Bounds on BeLiH⁶⁺ (line with spacings R and 3R/2, R = 1 bohr) carried over from other molecules

Two electrons move in the continuum around fixed nuclei: Li, H and Be lie on a line in that order, with spacings R and 3R/2, where R = 1. In atomic units Ĥ = h₁ + h₂ + 1/r₁₂, with h = −∇²/2 − 3/r_Li − 1/r_H − 4/r_Be. Energies omit the nuclear repulsion, 3/1 + 4/1.5 + 12/2.5 ≈ 10.467. The point group is C∞v, of whose rotations about the z axis only multiples of 45° are used to sort the states. How well do certified results for other charges and sizes bound the energy E of its lowest singlet and triplet, with no new integral?

Bounds are rounded outwards (lower ones down, upper ones up), with L/κ and its weighted sum rounded down. Percentages come from the printed numbers.

Let another molecule have the certified lower bound L, and fit on some of these centres when enlarged κ times. Scaling gives κT − ΣZ/r + 1/r₁₂ ≥ L/κ with its charges Z, where T is the kinetic energy. From a library of solved molecules of comparable charge and size, a linear program picks some, with weights w that use no more repulsion than Ĥ has (Σw ≤ 1), and leave a share t = 1 − Σwκ ≥ 0 of T. If charges totalling z are still missing, they and tT are bounded like a hydrogenic atom, which costs z²/t for singlets and 5z²/(8t) for triplets. Then E is at least Σ wL/κ less that cost. Each row names a molecule, its charges and the centres that it is put on, and κ is the first two centres' distance here over that in the molecule (rounded up if irrational).

singlets of diatomics | L | κ | Z at Li | Z at H | Z at Be | L/κ | w
Li₂⁴⁺ (3, 3) on H, Be | −11.539 | 1.5/2 = 0.75 | 0 | 3 | 3 | −15.386 | 1/3
Be₂⁶⁺ (4, 4) on Li, Be | −18.805 | 2.5/2.5 = 1 | 4 | 0 | 4 | −18.805 | 1/3
B₂⁸⁺ (5, 5) on Li, Be | −29.508 | 2.5/2 = 1.25 | 5 | 0 | 5 | −23.607 | 1/3
weighted sum |  | 1 | 3 | 1 | 4 | −19.2660 | 1

No charge is missing, so E ≥ −19.2660.

singlets of up to three centres | L | κ | Z at Li | Z at H | Z at Be | L/κ | w
BeHe₂⁶⁺ (2, 2, 4) on Li, H, Be | −17.982 | 1/1 = 1 | 2 | 2 | 4 | −17.982 | 0.5
Be₂⁶⁺ (4, 4) on Li, Be | −18.805 | 2.5/2.5 = 1 | 4 | 0 | 4 | −18.805 | 0.5
weighted sum |  | 1 | 3 | 1 | 4 | −18.3935 | 1

No charge is missing, so E ≥ −18.3935. From above, the library's best singlet trial function for this shape, that of BeHeH⁵⁺ (2, 1, 4) on Li, H, Be, with κ = 1, has T ≤ 13.592, 1/r₁₂ ≤ 2.181 and Σ1/r ≥ 0.808 at Li, 1.358 at H and 7.351 at Be, so E ≤ 13.592 + (2.181 − 3·0.808 − 1.358 − 4·7.351) ≤ −17.413.

triplets of diatomics | L | κ | Z at Li | Z at H | Z at Be | L/κ | w
Li₂⁴⁺ (3, 3) on H, Be | −11.508 | 1.5/2 = 0.75 | 0 | 3 | 3 | −15.344 | 1/3
Be₂⁶⁺ (4, 4) on Li, Be | −18.805 | 2.5/2.5 = 1 | 4 | 0 | 4 | −18.805 | 1/3
B₂⁸⁺ (5, 5) on Li, Be | −29.508 | 2.5/2 = 1.25 | 5 | 0 | 5 | −23.607 | 1/3
weighted sum |  | 1 | 3 | 1 | 4 | −19.2520 | 1

No charge is missing, so E ≥ −19.2520.

triplets of up to three centres | L | κ | Z at Li | Z at H | Z at Be | L/κ | w
Li₂He⁶⁺ (3, 2, 3) on Li, H, Be | −14.622 | 1/1 = 1 | 3 | 2 | 3 | −14.622 | 0.5
BLi⁶⁺ (5, 3) on Be, Li | −19.815 | 2.5/2.5 = 1 | 3 | 0 | 5 | −19.815 | 0.5
weighted sum |  | 1 | 3 | 1 | 4 | −17.2185 | 1

No charge is missing, so E ≥ −17.2185. From above, the library's best triplet trial function for this shape, that of BLiH⁷⁺ (3, 1, 5) on Li, H, Be, with κ = 1.25, has T ≤ 16.818, 1/r₁₂ ≤ 0.556 and Σ1/r ≥ 3.344 at Li, 2.310 at H and 5.554 at Be, so E ≤ 16.818/1.25² + (0.556 − 3·3.344 − 2.310 − 4·5.554)/1.25 ≤ −16.438.

Solving this system directly shows the losses. In brackets is each bound's distance from the direct upper bound, relative to the ionization energy (the ion's ground energy, from a separate trial function, less this level's upper bound: −9.875 + 17.418 = 7.543 for ¹Σ⁺, −9.875 + 16.635 = 6.760 for ³Σ⁺):

spin | direct enclosure | direct, without electron repulsion | carried lower bounds | carried upper bound
singlet | [−17.4180747, −17.4180382] | −19.756 (31%) | −19.2660 (24%), −18.3935 (13%) | −17.413 (0.067%)
triplet | [−16.6351501, −16.6351183] | −17.064 (6.3%) | −19.2520 (39%), −17.2185 (8.6%) | −16.438 (2.9%)

The carried bounds alone put the triplet at least 0.1945 above the singlet.